A sum of squares for two coupled anharmonic coordinates

(a) A particle in two dimensions has H = −∇² + V with V = 4x⁴ + x²y/2 + 2y² (ħ²/2m = 1). E₀ is its lowest energy. Enclose E₀ between a sum of squares and a Gaussian.
(b) As in (a), with V = 4x⁴ + x²y + 2y².
(c) As in (a), with V = 4x⁴ + 4x²y + 2y².

Bounds are rounded outwards (lower ones down, upper ones up). Gaps and percentages come from the rounded numbers as printed.

(a) For any real vector field W, H = ΣAᵢ†Aᵢ + U with Aᵢ = ∂ᵢ + Wᵢ and U = V + div W − |W|². So E₀ ≥ min U.

W = (4x/3, 4y/3) has div W = 8/3 and |W|² = 16x²/9 + 16y²/9, so
  U = 4x⁴ + x²y/2 − 16x²/9 + 2y²/9 + 8/3
    = 4(x² + y/16 − 35/144)² + x²/6 + (119/576)(y + 5/17)² + 3322/1377
and E₀ ≥ 3322/1377 > 2.41.

W = (8x/5, 7y/5 + 1/25) has div W = 3 and |W|² = 64x²/25 + 49y²/25 + 14y/125 + 1/625, so
  U = 4x⁴ + x²y/2 − 64x²/25 + y²/25 − 14y/125 + 1874/625
    = 4(x² + y/16 − 13/40)² + x²/25 + (39/1600)(y + 202/195)² + 2486/975
and E₀ ≥ 2486/975 > 2.54.

Upper bound. Let ψ² be Gaussian with variances (α, β) and mean (0, y₀), so that its kinetic energy is 1/(4α) + 1/(4β). Here ⟨V⟩ = 12α² + y₀α/2 + 2y₀² + 2β. With α = 1/5, β = 2/5 and y₀ = 0, E₀ ≤ (5/4 + 5/8) + (12/25 + 4/5) = 631/200 < 3.16.

So 2.54 ≤ E₀ ≤ 3.16, a gap of 20% of the zero-point energy. Numerically (uncertified) E₀ ≈ 3.095. On the same scale the lower bounds 2.41 and 2.54 miss it by 22% and 18%, and the upper by 2.1%.

(b) W = (4x/3, 4y/3) has div W = 8/3 and |W|² = 16x²/9 + 16y²/9, so
  U = 4x⁴ + x²y − 16x²/9 + 2y²/9 + 8/3
    = 4(x² + y/8 − 2/9)² + (23/144)(y + 16/23)² + 4456/1863
and E₀ ≥ 4456/1863 > 2.39.

W = (3x/2, 11y/8 + 3/32) has div W = 23/8 and |W|² = 9x²/4 + 121y²/64 + 33y/128 + 9/1024, so
  U = 4x⁴ + x²y − 9x²/4 + 7y²/64 − 33y/128 + 2935/1024
    = 4(x² + y/8 − 9/32)² + (3/64)(y + 1/4)² + 163/64
and E₀ ≥ 163/64 > 2.54.

Upper bound. Here ⟨V⟩ = 12α² + y₀α + 2y₀² + 2β. With α = 1/5, β = 2/5 and y₀ = 0, E₀ ≤ (5/4 + 5/8) + (12/25 + 4/5) = 631/200 < 3.16.

So 2.54 ≤ E₀ ≤ 3.16, a gap of 20% of the zero-point energy. Numerically (uncertified) E₀ ≈ 3.088. On the same scale the lower bounds 2.39 and 2.54 miss it by 23% and 18%, and the upper by 2.3%.

(c) W = (4x/5, 4y/5) has div W = 8/5 and |W|² = 16x²/25 + 16y²/25, so
  U = 4x⁴ + 4x²y − 16x²/25 + 34y²/25 + 8/5
    = 4(x² + y/2 − 2/25)² + (9/25)(y + 4/9)² + 8456/5625
and E₀ ≥ 8456/5625 > 1.50.

W = (x, y + 1/4) has div W = 2 and |W|² = x² + y² + y/2 + 1/16, so
  U = 4x⁴ + 4x²y − x² + y² − y/2 + 31/16
    = 4(x² + y/2 − 1/8)² + 15/8
and E₀ ≥ 15/8 > 1.87.

W = (6x/5, 7x²/5 + 7y/5) has div W = 13/5 and |W|² = 49x⁴/25 + 98x²y/25 + 36x²/25 + 49y²/25, so
  U = 51x⁴/25 + 2x²y/25 − 36x²/25 + y²/25 + 13/5
    = (51/25)(x² + y/51 − 6/17)² + (2/51)(y + 9/25)² + 1463/625
and E₀ ≥ 1463/625 > 2.34.

Upper bound. Here ⟨V⟩ = 12α² + 4y₀α + 2y₀² + 2β. With α = 1/5, β = 2/5 and y₀ = −1/5, E₀ ≤ (5/4 + 5/8) + (12/25 − 4/25 + 22/25) = 123/40 < 3.08.

So 2.34 ≤ E₀ ≤ 3.08, a gap of 25% of the zero-point energy. Numerically (uncertified) E₀ ≈ 2.936. On the same scale the lower bounds 1.50, 1.87 and 2.34 miss it by 49%, 36% and 20%, and the upper by 4.9%.